How much charge puts AlHe¹⁴⁺'s 5gγ level at −4.5?

An electron in ℝ³ has H = −½Δ − λ(13/r_A + 2/r_B) in atomic units, with A and B fixed 1 apart. 5gγ is the lowest level with axial angular momentum 4. We enclose the coupling λ at which its energy is −4.5.

Bounds are rounded outwards (lower ones down, upper ones up), and the denominator ⟨P·WP⟩ is rounded down. Gaps come from the printed bounds.

Put ξ = r_A+r_B, η = r_B−r_A and ψ = (x+iy)⁴e^(−1.5ξ)P(ξ,η), with AB along z. Times 2r_Ar_B, the equation becomes LP = λWP, with W = 15ξ + 11η ≥ 4 and
LP = −(ξ²−1)(P_ξξ − 3P_ξ) − 10ξ(P_ξ − 1.5P) − (1−η²)(P_ηη − 2.25P) + 10ηP_η.
L is symmetric for the weight [(ξ²−1)(1−η²)]⁴e^(−3ξ), under which ξ and η are independent, with ⟨ξ⟩ = 1317/392, ⟨ξ²⟩ = 2391/196, ⟨η²⟩ = 1/11, ⟨η⁴⟩ = 3/143, ⟨η⁶⟩ = 1/143, ⟨η⁸⟩ = 7/2431 and ⟨η¹⁰⟩ = 63/46189.

λ is the lowest eigenvalue of this problem, and Temple's bound needs a floor ρ under the second. The values of 1/λ are the eigenvalues of the attraction relative to −½Δ + 4.5. For one charge Z they are (1/3)Z times 1/5 (once), 1/6, 1/7, …, from hydrogen's levels at m = 4. By Weyl's inequality, the sum's second is at most A's second plus B's first. So 1/λ₂ ≤ (13/3)(1/6) + (2/3)(1/5), and ρ = 90/77 will do. Adding the two top ones already gives λ ≥ 1.

L acts as
L(1) = 2.25 + 15ξ − 2.25η²,
L(η) = 12.25η + 15ξη − 2.25η³,
L(η²) = −2 + 24.25η² + 15ξη² − 2.25η⁴,
L(η³) = −6η + 38.25η³ + 15ξη³ − 2.25η⁵,
so P = 7 + 8η + 5η² + 2η³ has LP = 5.75 + 105ξ + 86η + 120ξη + 105.5η² + 75ξη² + 58.5η³ + 30ξη³ − 11.25η⁴ − 4.5η⁵ and WP = 105ξ + 77η + 120ξη + 88η² + 75ξη² + 55η³ + 30ξη³ + 22η⁴.
Then ⟨P·LP⟩/⟨P·WP⟩ ≈ 3340.489/3283.416, the mean, is between 1.01738 and 1.01739, so λ ≤ 1.01739. The residual f = LP − 1.02WP is
5.75 − 2.1ξ + 7.46η − 2.4ξη + 15.74η² − 1.5ξη² + 2.4η³ − 0.6ξη³ − 33.69η⁴ − 4.5η⁵.
Averaged over η, f² is about 47.786 − 32.582ξ + 5.6165ξ², and its exact coefficients give ⟨f²⟩ ≤ 6.84. The variance is at most ⟨f²/W⟩/⟨P·WP⟩, and W ≥ 4 puts that under 6.84/(4×3283.416) ≤ 0.000521. Temple's bound, mean − variance/(ρ − mean), is λ ≥ 1.01738 − 0.000521/(90/77 − 1.01739) ≥ 1.0139.

Goerisch's device recovers what W ≥ 4 wastes: for any polynomial w, ⟨f²/W⟩ ≤ 2⟨fw⟩ − ⟨Ww²⟩ + ⟨(f−Ww)²⟩/4. From 1.71 at w = 0, the best w of degrees (0,1) in ξ and η gives 1.06 (λ ≥ 1.01524), (1,2) gives 0.317 (λ ≥ 1.01674), (1,4) gives 0.211 (λ ≥ 1.01695), (2,6) gives 0.126 (λ ≥ 1.01712) and (4,8) gives 0.110 (λ ≥ 1.01715).

At w = 0, dropping any term but the 7 from 7 + 8η + 5η² + 2η³ leaves [0.47, 1.04] without 8η, [0.90, 1.02] without 5η² and [1.006, 1.018] without 2η³.

Lehmann's method maximizes Temple's bound over all P of given degrees in ξ and η, still with ρ = 90/77. The small w has the same degrees as P, and the large w, which the gap refers to, one more in ξ and two more in η. Each row raises whichever degree turns out to help more.
degrees | λ ≥ (small w) | λ ≥ (large w) | λ ≤ | gap/λ | time
(0,0) | 0.570 | 0.992 | 1.041 | 4.8% | 1 ms
(0,1) | 0.9842 | 1.0137 | 1.0195 | 0.57% | 2 ms
(0,2) | 1.01238 | 1.01663 | 1.01749 | 0.085% | 3 ms
(0,3) | 1.01540 | 1.01700 | 1.01739 | 0.038% | 4 ms
(1,3) | 1.017014 | 1.017225 | 1.017285 | 0.0059% | 10 ms
(2,3) | 1.017145 | 1.017254 | 1.017281 | 0.0027% | 30 ms
(2,4) | 1.0172499 | 1.0172703 | 1.0172775 | 0.00071% | 40 ms
(3,4) | 1.0172690 | 1.0172752 | 1.0172771 | 0.00019% | 70 ms
(4,4) | 1.01727236 | 1.01727616 | 1.01727696 | 7.9×10⁻⁵% | 0.1 s

By scaling, charges 13 and 2 at the distance λ have the energy (−4.5)/λ². By the virial theorem, distance times energy falls as they part, so AlHe¹⁴⁺ at 1 has 5gγ above (−4.5)/1.017276 ≥ −4.424.